A lower bound from overlapping impurity models for an acyclic C₁₃H₁₅ cation in the Hubbard model

The neutral parent is C₁₃H₁₅, with the SMILES [CH2]C(=C)C(=C)C([CH2])=C(C=C)C([CH2])=C. Its 13 carbons, numbered in that order, have one π orbital each, and the 12 bonds are 1–2–3, 4–5, 6–7, 8–9–10, 11–12, 2–4, 4–6, 6–8, 8–11 and 11–13. The Hamiltonian is H = −t Σ hᵢⱼ + U Σ nᵢ↑nᵢ↓, where hᵢⱼ = Σσ (c†ᵢσ cⱼσ + h.c.) hops along a bond. Here t = 1 and U = 2, so energies are in units of t.

We bound E₀, the lowest energy of this finite lattice model with 12 π electrons, by writing H as small impurity models plus free electrons.

Bounds are rounded outwards (lower ones down, upper ones up). Gaps and their percentages come from the printed numbers.

The Hückel levels are ±2.285, ±1.873, ±1.294, ±1.106, ±0.611 and 0 (three times), so 12 free electrons leave an open shell, with two in the three orbitals at 0. The best determinant found, which breaks spin symmetry with |n↑ − n↓| up to 0.70, gives −9.475 and a matrix-product state of bond dimension 320 gives E₀ ≤ −10.046. The difference, 0.571, serves as the correlation energy.

Let P be the spin-summed density matrix of free electrons at a temperature τ. For τ = 0.3, the best of seven tried for single atoms, the chemical potential is −0.15 and the occupations, each rounded from its full value, are over 1.99, 1.99, 1.96, 1.92, 1.65, 0.76 (×3), 0.15, 0.03, 0.02 and under 0.01 (×2). In P, atom i is tied to just one other orbital, its bath fᵢ ∝ Σ Pᵢⱼcⱼ over j ≠ i. Since 2n↑n↓ = (n − 1)² + (n − 1), we take from H, for each atom, the two-orbital piece (nᵢ − 1)² − vΣσ(c†ᵢσfᵢσ + h.c.) + a(nᵢ − 1) + b(Σσ f†ᵢσfᵢσ − 1), with fᵢ normalized. What remains has no interaction, and the lowest energies of all the parts add up to a lower bound, although the fᵢ overlap. A piece's lowest energy is taken over all electron numbers. Below, fᵢ is row i of 100P, rounded and without its smallest entries, for the first of the equivalent atoms; v, a and b are tuned; and the slack is the piece's mean in the symmetry-averaged trial state less its bound.

atoms | fᵢ ∝ | v | a | b | energy ≥ | slack
1, 3 | 63c₂ − 17c₅ + 10c₃ − 7c₆ | 0.2 | 0.44 | 0.06 | −0.1553 | 0.145
2 | 63c₁ + 63c₃ + 39c₄ − 7c₇ − 4c₈ | 0.92 | 0.51 | 0.29 | −1.4142 | 0.065
4 | 73c₅ + 42c₆ + 39c₂ − 6c₉ − 4c₁₁ + 3c₇ | 0.53 | 0.33 | 0.23 | −0.6738 | 0.057
5 | 73c₄ − 20c₇ − 17c₁ − 17c₃ − 11c₈ + 5c₁₀ + 3c₆ + 3c₁₂ + 3c₁₃ | 0.26 | 0.37 | 0.15 | −0.2288 | 0.056
6 | 69c₇ + 47c₈ + 42c₄ − 13c₁₀ − 9c₁₂ − 9c₁₃ − 7c₁ − 7c₃ + 3c₅ | 0.62 | 0.34 | 0.21 | −0.8399 | 0.063
7 | 69c₆ − 20c₅ − 13c₉ − 9c₁₁ − 7c₂ + 6c₈ − 5c₁₀ + 3c₄ − 3c₁₂ − 3c₁₃ | 0.24 | 0.4 | 0.13 | −0.2019 | 0.113
8 | 53c₉ + 47c₆ + 42c₁₁ − 11c₅ + 7c₁₀ + 6c₇ − 4c₂ + 4c₁₂ + 4c₁₃ | 0.35 | 0.36 | 0.01 | −0.3797 | 0.170
9 | 77c₁₀ + 53c₈ − 13c₇ − 11c₁₂ − 11c₁₃ − 6c₄ | 0.72 | 0.31 | 0.1 | −1.0317 | 0.052
10 | 77c₉ − 13c₆ − 11c₁₁ + 7c₈ + 5c₅ − 5c₇ − 3c₁₂ − 3c₁₃ | 0.25 | 0.41 | 0.13 | −0.2170 | 0.110
11 | 62c₁₂ + 62c₁₃ + 42c₈ − 11c₁₀ − 9c₇ − 4c₄ | 1.07 | 0.48 | 0.14 | −1.7142 | 0.089
12, 13 | 62c₁₁ − 11c₉ + 10c₁₃ − 9c₆ + 4c₈ + 3c₅ − 3c₇ − 3c₁₀ | 0.21 | 0.44 | 0 | −0.1747 | 0.129

The 13 pieces add up to at least −7.3612. H's one-body matrix less theirs has eigenvalues e = −1.6314, −1.1283, −0.7222, −0.5102, −0.5059, −0.5049, −0.5019, −0.5016, −0.4991, −0.4570, −0.4106, 0.0012 and 0.5918, and the remainder is Σ e(n − 1) over those orbitals, plus (U/2)(12 − 13) = −1. With 12 electrons Σ e(n − 1) is at least −3.226, so E₀ ≥ −1 − 3.226 − 7.3612 = −11.5872. The 13 pieces' slacks add up to 1.323, which is 86% of the 1.5412 between this and the upper bound.

With P unrounded, τ sets how far the baths reach. A piece can also be a bond with its baths (orthogonalized to it and each other), any one-body terms and tuned shares of U. Each bound is found and verified in about 0.2 s for atoms and 1.2 s for bonds, and gaps are shares of the correlation energy.

τ | neighbours' share of Σ Pᵢⱼ², i ≠ j | E₀ ≥ from 13 atoms | gap | E₀ ≥ from 12 bonds | gap
0.1 | 90% | −11.574 | 268% | −10.648 | 105%
0.2 | 92% | −11.563 | 266% | −10.655 | 107%
0.3 | 94% | −11.559 | 265% | −10.662 | 108%
0.5 | 97% | −11.568 | 267% | −10.653 | 106%
0.7 | 98% | −11.632 | 278% | −10.649 | 106%
1 | 99% | −11.741 | 297% | −10.680 | 111%
2 | 99.9% | −11.900 | 325% | −10.765 | 126%

At τ = 0.1, the 16 connected triples with their baths (up to six orbitals, 48 s) give E₀ ≥ −10.381, a gap of 59%. Without baths, the bounds and gaps are −14.339 (752%) for atoms, −12.758 (475%) for bonds, −11.707 (291%) for triples and −10.741 (122%) for connected sets of four. At best, −10.381 ≤ E₀ ≤ −10.046. At other U, the best of those temperatures give:

U | best determinant | E₀ ≤ | τ | E₀ ≥ from atoms | gap | τ | E₀ ≥ from bonds | gap
1 | −11.816 | −11.943 | 0.1 | −12.702 | 598% | 0.1 | −12.204 | 206%
4 | −6.375 | −7.785 | 0.7 | −9.882 | 149% | 1 | −8.574 | 56%
8 | −3.991 | −5.467 | 2 | −8.222 | 187% | 2 | −6.654 | 80%